Using the spin of an open shell in a 2-RDM bound: 7 electrons in 5 orbitals of nitrogen dioxide with its O1–N–O3 angle at 160°

Nitrogen dioxide (NO₂, SMILES O=N[O], with its heavy atoms numbered from the left), with its O1–N–O3 angle set to 160°. It lies in the yz plane. Bond lengths in Å: O1–N, N–O3 1.18. We keep 7 electrons in 5 localized ROHF/6-31G orbitals of the doublet, and freeze the other 16. Filled in the mean field: 1 = π(N–O3), 2 = πx(O1–N), 3 = πx(N–O3). Half filled: 4 = σ*(O1–N–O3). Empty: 5 = πx*(O1–N–O3).

H = Σ h_pq E_pq + ½ Σ (pq|rs)(E_pq E_rs − δ_qr E_ps), where E_pq = a_p†a_q + b_p†b_q, and a and b annihilate up and down electrons. Our bounds are for this finite model, defined by these rounded integrals, with h_pq = h_qp, (pq|rs) = (qp|rs) = (rs|pq) and all others zero. All energies are in millihartree.
h11 = −3506, h22 = −2909, h33 = −3474, h44 = −3038, h55 = −2987, h14 = 48, h23 = −144, h25 = 266, h35 = −104
(11|11) = 660, (11|22) = 295, (11|33) = 591, (11|44) = 472, (11|55) = 460, (22|22) = 632, (22|33) = 309, (22|44) = 447, (22|55) = 489, (33|33) = 632, (33|44) = 447, (33|55) = 489, (44|44) = 567, (44|55) = 518, (55|55) = 569
(12|12) = 2, (13|13) = 27, (14|14) = 118, (15|15) = 12, (23|23) = 25, (24|24) = 13, (25|25) = 139, (34|34) = 13, (35|35) = 139, (45|45) = 25
(11|14) = −106, (11|23) = −2, (11|25) = −89, (11|35) = 102, (22|14) = 76, (22|23) = −2, (22|25) = 110, (22|35) = −98, (33|14) = −80, (33|23) = −2, (33|25) = −98, (33|35) = 110, (44|14) = 63, (44|23) = 30, (44|25) = −49, (44|35) = −49, (55|14) = 41, (55|23) = 31, (55|25) = −51, (55|35) = −51
(12|13) = −1, (12|15) = −4, (12|24) = 4, (12|34) = 4, (12|45) = −3, (13|15) = 10, (13|24) = 5, (13|34) = −7, (13|45) = −14, (14|23) = 31, (14|25) = 2, (14|35) = −104, (15|24) = −3, (15|34) = −12, (15|45) = 5, (23|25) = −41, (23|35) = −41, (24|34) = 4, (24|45) = −7, (25|35) = −3, (34|45) = −7

How cheaply can we narrow the window on the energy E of the lowest doublet, and how much comes from its spin alone? The variational 2-RDM (two-electron reduced density matrix) lower bound, or bootstrap, is a semidefinite program. Its unknowns are the one- and two-body moments (expectation values), and it minimizes ⟨H⟩ under conditions that the true state meets. The moments that it finds, the minimizer, need not be those of any state. They can be taken real, and averaged over spin rotations and the changes of orbitals' signs that leave H unchanged. For an open shell, averaging over rotations makes the program smaller but the bound weaker. We start with the sum rules ⟨N⟩ = 7, ⟨E_pq N⟩ = 7⟨E_pq⟩ and ⟨S²⟩ = ¾, and with ⟨O†O⟩ ≥ 0 for every O that removes two electrons (the P condition), adds two (Q) or moves one (G). Our plan from the start is to take the state with Sz = S in place of the average over rotations. In the first step we compare that with some cheap conditions, and then we set a target for the gap. At each later step we try further conditions, going on to larger ones, up to a limit, if none gains much. We shortlist them by their results, and from that list keep the cheapest that meets the target, or else the cheapest that gains at least half as much as the best.

For orbital 1, say, α1 = a1†a1, β1 = b1†b1, α1′ = 1 − α1, n1 = E11, m1 = 2 − n1, q1 = n1 − 1, S1 is its spin, and s1 and d1 project on single and double occupation. A configuration lists the number of electrons in each orbital. The upper bound comes from a trial state, here the lowest doublet eigenvector, at −13688.185. Its main configurations, with their weights rounded down, are 22210 93.9%, 12121 1.7%, 20212 1.7%, 22012 1.5%, 22111 0.26%, 12220 0.17%. Numbers are computed in floating point unless they are called proved. Proved bounds are rounded outwards. Unproved energies and gains can be off by 1 in their last digit, as we round them so that they add up. Working uses the printed numbers, an expectation value given without working uses the unrounded moments, and a 0 may be a small number rounded.

Step 1. P, Q and G give −13690.971, which leaves a gap of 2.786. We show a few of the moments, rounded, in units of 10⁻⁴. We mostly pick ones that differ a lot from the trial state's, or that a test below depends on.
moment | meaning | trial state | minimizer
d5 | πx*(O1–N–O3) doubly occupied | 371 | 426
q4n5 | excess electrons in σ*(O1–N–O3) times electrons in πx*(O1–N–O3) | 226 | 276
S1·S3 | spin correlation of π(N–O3) and πx(N–O3) | −23 | −59
S2·S4 | spin correlation of πx(O1–N) and σ*(O1–N–O3) | −6 | −20
S4·S5 | spin correlation of σ*(O1–N–O3) and πx*(O1–N–O3) | 10 | 97
E54² | a pair from σ*(O1–N–O3) to πx*(O1–N–O3) | −15 | −264
E51E43 | electrons from π(N–O3) to πx*(O1–N–O3) and from πx(N–O3) to σ*(O1–N–O3) | −642 | −423
Against the trial state, the minimizer changes the terms of H that move no electrons by +4.81. Among the others, it saves most on moving two electrons from π(N–O3) and πx(N–O3) to σ*(O1–N–O3) and πx*(O1–N–O3) (−2.06), then a pair from πx(O1–N) to πx*(O1–N–O3) (−1.20), then an electron from π(N–O3) to σ*(O1–N–O3) (−1.13).

In this step we search separately for inequalities that involve the total spin, and reserve up to two numbered tests for them, even if other kinds of test promise more. To find the other numbered tests, we scan thousands of simple inequalities and equations at the minimizer, and pick a few that it breaks, favouring short ones with a large estimated gain.

(1) While σ*(O1–N–O3) holds one electron, the other orbitals have spin 0 or 1, to make ½ in all. Then S4·S = ½(S² + S4² − (S − S4)²) is ¾ or −¼. So S4·S ≤ ¾ s4.
⟨S4·S⟩ = ⟨¾ s4 + S1·S4 + S2·S4 + S3·S4 + S4·S5⟩ = ¾(9754) + (−15) + (−20) + (−43) + 97 = 7334.5
⟨¾ s4 − S4·S⟩ = ¾(9754) − 7334.5 = −19, which is impossible. The trial state gives 12. Mixing in 19/31 ≈ 61% of the trial state would repair it, so alone it can close at most that much of the gap.

(2) An orbital that is empty or doubly occupied acts as a spin ½ (Anderson's pseudospin), which adding a pair flips. W = ¼[(n4 − 1)(n5 − 1) − (E45² + E54²)] is a product of the pseudospins of σ*(O1–N–O3) and πx*(O1–N–O3). It is ¼ or −¾ if neither is singly occupied, and otherwise 0. So W ≤ ¼(1 − s4).
⟨¼(1 − s4) − W⟩ = ⟨¼ + ¼ q4 − ¼ s4 − ¼ q4n5 + ½ E54²⟩ = 2500 + ¼(241) − ¼(9754) − ¼(276) + ½(−264) ≈ −79, which is impossible. The trial state gives 47. So alone it can close at most 79/126 ≈ 63% of the gap.

(3) The spin of σ*(O1–N–O3) can couple to πx*(O1–N–O3) only while that holds one electron, and S4·S5 is −¾ in a singlet and ¼ in a triplet. So S4·S5 ≤ ¼ s5.
⟨¼ s5 − S4·S5⟩ = ¼(188) − 97 = −50, which is impossible. The trial state gives 45. So alone it can close at most 50/95 ≈ 53% of the gap.

Erdahl's T1 condition is ⟨O†O + OO†⟩ ≥ 0 for any sum O of products of three annihilators. The three-body terms cancel. T2 is like T1, but for products of a creator followed by two annihilators. T2′ extends T2 by letting each of its two squares add its own single annihilators, on any of the same orbitals, to O. Three sets in braces give the orbitals for each of O's three factors. We can ask that a few orbitals have a positive reduced density matrix, with only the electron numbers and spins that the other orbitals can complete. Its higher moments are new unknowns, shared with any other condition on those orbitals.
A condition's cost is its number of Lagrange multipliers: one for an equation or inequality, and r(r + 1)/2 for each spin block with r rows, which makes 1000 for P, Q and G. Its least eigenvalue is that of its matrix at the current minimizer, in the moments' units, with a row for each distinct product of operators. Its gain is the rise in the bound when we add it and solve again. A density matrix has a row for each allowed state. Higher moments are chosen to make the least eigenvalue as large as possible, even where kept conditions share them.
Instead of averaging over rotations, we can take the member |ψ⟩ of the multiplet with Sz = S. Its up and down moments are then separate unknowns, the sum rules say that N↑ − 4, N↓ − 3 and S₊ = Σ a_p†b_p annihilate it, and each block has one change in Sz instead of one spin.
To search for good orbitals for a type of condition, we estimate the gains of many choices, solve with up to three of the most promising, and list the best. Other candidates may just take the orbitals of a numbered test. In all we solve with 13 conditions, and list 10.
condition | cost | least eigenvalue | gain
(3) alone | 1 | – | 0.054
(1) alone | 1 | – | 0.014
(2) alone | 1 | – | 0.229
(1) for every choice of orbitals | 5 | – | 0.014
(2) for every choice of orbitals | 20 | – | 0.229
(3) for every choice of orbitals | 20 | – | 0.054
T1 on {4,5}{3,4,5}{1,2,4,5} | 281 | −47 | 0.159
density matrix of {2,3,4,5} | 296 | −12 | 2.110
T2′ on {2,3,4,5}†{4,5}{2,4,5} | 898 | −149 | 0.749
P, Q and G for Sz = S | 2795 | – | 2.195
Taking Sz = S gains most in this table, but we put a low cap on the others' cost. Adding all of T1 instead would gain 0.471 at a cost of 875. As planned, we take Sz = S from now on, and the gap falls to 0.591. We set a target of 0.05.

Step 2.
moment | meaning | trial state | minimizer
m2q4 | holes in πx(O1–N) times excess electrons in σ*(O1–N–O3) | 19 | 68
q4n5 | excess electrons in σ*(O1–N–O3) times electrons in πx*(O1–N–O3) | 226 | 273
α4 − β4 | spin density of σ*(O1–N–O3) | 9759 | 9724
α5 − β5 | spin density of πx*(O1–N–O3) | 60 | 76
E41E53 | electrons from π(N–O3) to σ*(O1–N–O3) and from πx(N–O3) to πx*(O1–N–O3) | 1762 | 1807

The negative eigenvalues of the whole T1 matrix, over spin orbitals, add up to −64 in those units, with most weight on products of the orbitals 355 (22%), 224 (14%), 155 (12%) and 135 (10%). Those of T2 add up to −998, led by 5†24 (8%), 2†35 (7%), 2†15 (4%) and 3†24 (4%).

(4) In a doublet, the spins of πx(N–O3) and πx*(O1–N–O3) are correlated equally along every axis, since 3 S3z S5z − S3·S5 has spin 2, which can't couple ½ to ½.
⟨3 S3z S5z − S3·S5⟩ = ⟨−½ α3′α5 + ½ β3′α5 + ½ α3′β5 + a3†b5†b3a5 − ½ β3′β5⟩ = −½(298) + ½(199) + ½(180) + 87 − ½(267) = −6, which is impossible.

(5) X = β3′ + α4 − α1′ − β5 takes integer values, so X(X − 1) ≥ 0.
⟨½X(X − 1)⟩ = ⟨α1′ + β5 − α1′β3′ − α1′α4 + α1′β5 + β3′α4 − β3′β5 − α4β5⟩ = 5 + 451 − 3 − 5 + 2 + 259 − 267 − 446 = −4, which is impossible. The trial state gives 4.5. So alone it can close at most 4/8.5 ≈ 47% of the gap.

Braces limit O to some orbitals. Spin-resolved P, Q and G count only the part of O|ψ⟩ whose spin equals its Sz = M ≥ 0. With O′ = [S₊, O] and O″ = [S₊, O′], its squared norm is ⟨O†O⟩ − ⟨O′†O′⟩/(2M + 2) + ⟨O″†O″⟩/(2(2M + 2)(2M + 3)). The quadrupole sum rules say that all two-body operators of spin 2 have zero expectation in a doublet.
We solve with 13 conditions, and list 9.
condition | cost | least eigenvalue | gain
(5) alone | 1 | – | 0.017
quadrupole sum rules | 55 | – | 0.217
T2′ on {1,2} | 216 | 1.1 | 0.000
spin-resolved P | 380 | 17 | 0.000
spin-resolved Q | 380 | 0 | 0.000
T1 on {1,4}{2,3,5}{2,3,5} | 642 | −25 | 0.185
T2 on {2,5}†{1,4}{2,3} | 672 | −7.5 | 0.190
T2′ on {2,5}†{2,5}{3,5} | 744 | −12 | 0.113
spin-resolved G | 1600 | −5.5 | 0.116
We keep the quadrupole sum rules, and the gap falls to 0.374.

Step 3.
moment | meaning | trial state | minimizer
s4 | σ*(O1–N–O3) singly occupied | 9775 | 9757
m2q4 | holes in πx(O1–N) times excess electrons in σ*(O1–N–O3) | 19 | 39
α1 − β1 | spin density of π(N–O3) | 220 | 232
α4 − β4 | spin density of σ*(O1–N–O3) | 9759 | 9741
E41E53 | electrons from π(N–O3) to σ*(O1–N–O3) and from πx(N–O3) to πx*(O1–N–O3) | 1762 | 1795

The negative eigenvalues of T1 add up to −20, led by 155 (20%), 224 (17%), 345 (16%) and 234 (12%). Those of T2 add up to −425, led by 5†24 (7%), 2†15 (7%), 2†35 (5%) and 3†24 (5%).

We solve with 9 conditions, and list 7.
condition | cost | least eigenvalue | gain
T2′ on {1,2} | 216 | 0.90 | 0.000
spin-resolved P | 380 | 12 | 0.000
spin-resolved Q | 380 | 0 | 0.000
T2′ on {2}†{1,4}{2,5} | 440 | −2.1 | 0.019
T1 on {1,4}{2,5}{2,3,5} | 548 | −10 | 0.057
T2 on {2,3}†{1,4}{2,5} | 672 | −4.6 | 0.095
spin-resolved G | 1600 | −1.0 | 0.028
We keep T1 on {1,4}{2,5}{2,3,5}, and the gap falls to 0.317.

Step 4.
moment | meaning | trial state | minimizer
s4 | σ*(O1–N–O3) singly occupied | 9775 | 9761
m2q4 | holes in πx(O1–N) times excess electrons in σ*(O1–N–O3) | 19 | 30
α1 − β1 | spin density of π(N–O3) | 220 | 228
α4 − β4 | spin density of σ*(O1–N–O3) | 9759 | 9744
E41E53 | electrons from π(N–O3) to σ*(O1–N–O3) and from πx(N–O3) to πx*(O1–N–O3) | 1762 | 1787
Against the trial state, the minimizer changes the terms of H that move no electrons by +0.83. Among the others, it saves most on moving two electrons from π(N–O3) and πx(N–O3) to σ*(O1–N–O3) and πx*(O1–N–O3) (−0.49), then a pair from πx(N–O3) to πx*(O1–N–O3) (−0.41), then a pair from πx(O1–N) to πx*(O1–N–O3) (−0.41).

The negative eigenvalues of T1 add up to −6, led by 345 (26%), 155 (25%), 334 (15%) and 224 (12%). Those of T2 add up to −288, led by 2†35 (5%), 3†24 (5%), 2†13 (4%) and 3†13 (4%).

We solve with 12 conditions, and list 8.
condition | cost | least eigenvalue | gain
T2′ on {1,2} | 216 | 0.92 | 0.000
spin-resolved P | 380 | 11 | 0.000
spin-resolved Q | 380 | 0 | 0.000
T1 on {1,2,3,4} | 620 | 3.0 | 0.000
T1 on {1,4}{2,3,5}{2,3,5} | 642 | −3.2 | 0.031
T2 on {2,3}†{1,4}{2,5} | 672 | −2.2 | 0.051
T2′ on {3,5}†{1,4}{3,5} | 1128 | −5.9 | 0.094
spin-resolved G | 1600 | −0.90 | 0.023
We keep T2 on {2,3}†{1,4}{2,5}, and the gap falls to 0.266.

Step 5.
moment | meaning | trial state | minimizer
q4 | excess electrons in σ*(O1–N–O3) | 219 | 226
s4 | σ*(O1–N–O3) singly occupied | 9775 | 9766
α1 − β1 | spin density of π(N–O3) | 220 | 225
α4 − β4 | spin density of σ*(O1–N–O3) | 9759 | 9749
E41E53 | electrons from π(N–O3) to σ*(O1–N–O3) and from πx(N–O3) to πx*(O1–N–O3) | 1762 | 1793

The negative eigenvalues of T1 add up to −6, led by 345 (56%), 224 (13%), 144 (9%) and 135 (7%). Those of T2 add up to −187, led by 3†35 (6%), 3†13 (5%), 3†34 (5%) and 2†35 (5%).

We solve with 9 conditions, and list 7.
condition | cost | least eigenvalue | gain
T2′ on {1,2} | 216 | 0.91 | 0.000
spin-resolved P | 380 | 8.7 | 0.000
spin-resolved Q | 380 | 0 | 0.000
T2′ on {3,5}†{1,4}{3,5} | 1128 | −5.0 | 0.088
T2 on {2,3,5}†{1,4}{3,5} | 1488 | −7.3 | 0.262
spin-resolved G | 1600 | −0.25 | 0.010
T1 on {1,4}{1,2,3,5}{2,3,4,5} | 1812 | −5.4 | 0.045
We keep T2 on {2,3,5}†{1,4}{3,5}, and the gap falls to 0.004.

That meets the target. All three spin-resolved conditions and the quadrupole sum rules, in place of our additions, would leave 0.346. Leaving out each addition in turn would lose 0.065, 0.025, 0.003 and 0.262. So T2 on {2,3}†{1,4}{2,5}, the costliest that the target can spare, could now be dropped, which would save 672 and leave a gap of 0.007. For comparison, P, Q and G for Sz = S would leave 0.353 with all of T1 at a cost of 2660, or 0.000 with all of T2′ at a cost of 36960.

For the conditions that we kept, the Lagrange multipliers write H as a constant plus terms with nonnegative expectation values (a sum-of-squares certificate, too long to print). Rounding them and the trial state, checking in exact arithmetic and rounding the result outwards proves −13688.189 ≤ E ≤ −13688.184.
Evaluating the certificate in the trial state shows where the remaining gap is, rounded so as to add up: 0.001 in G and 0.003 in T1 on {1,4}{2,5}{2,3,5}. The other conditions have under 0.001 each.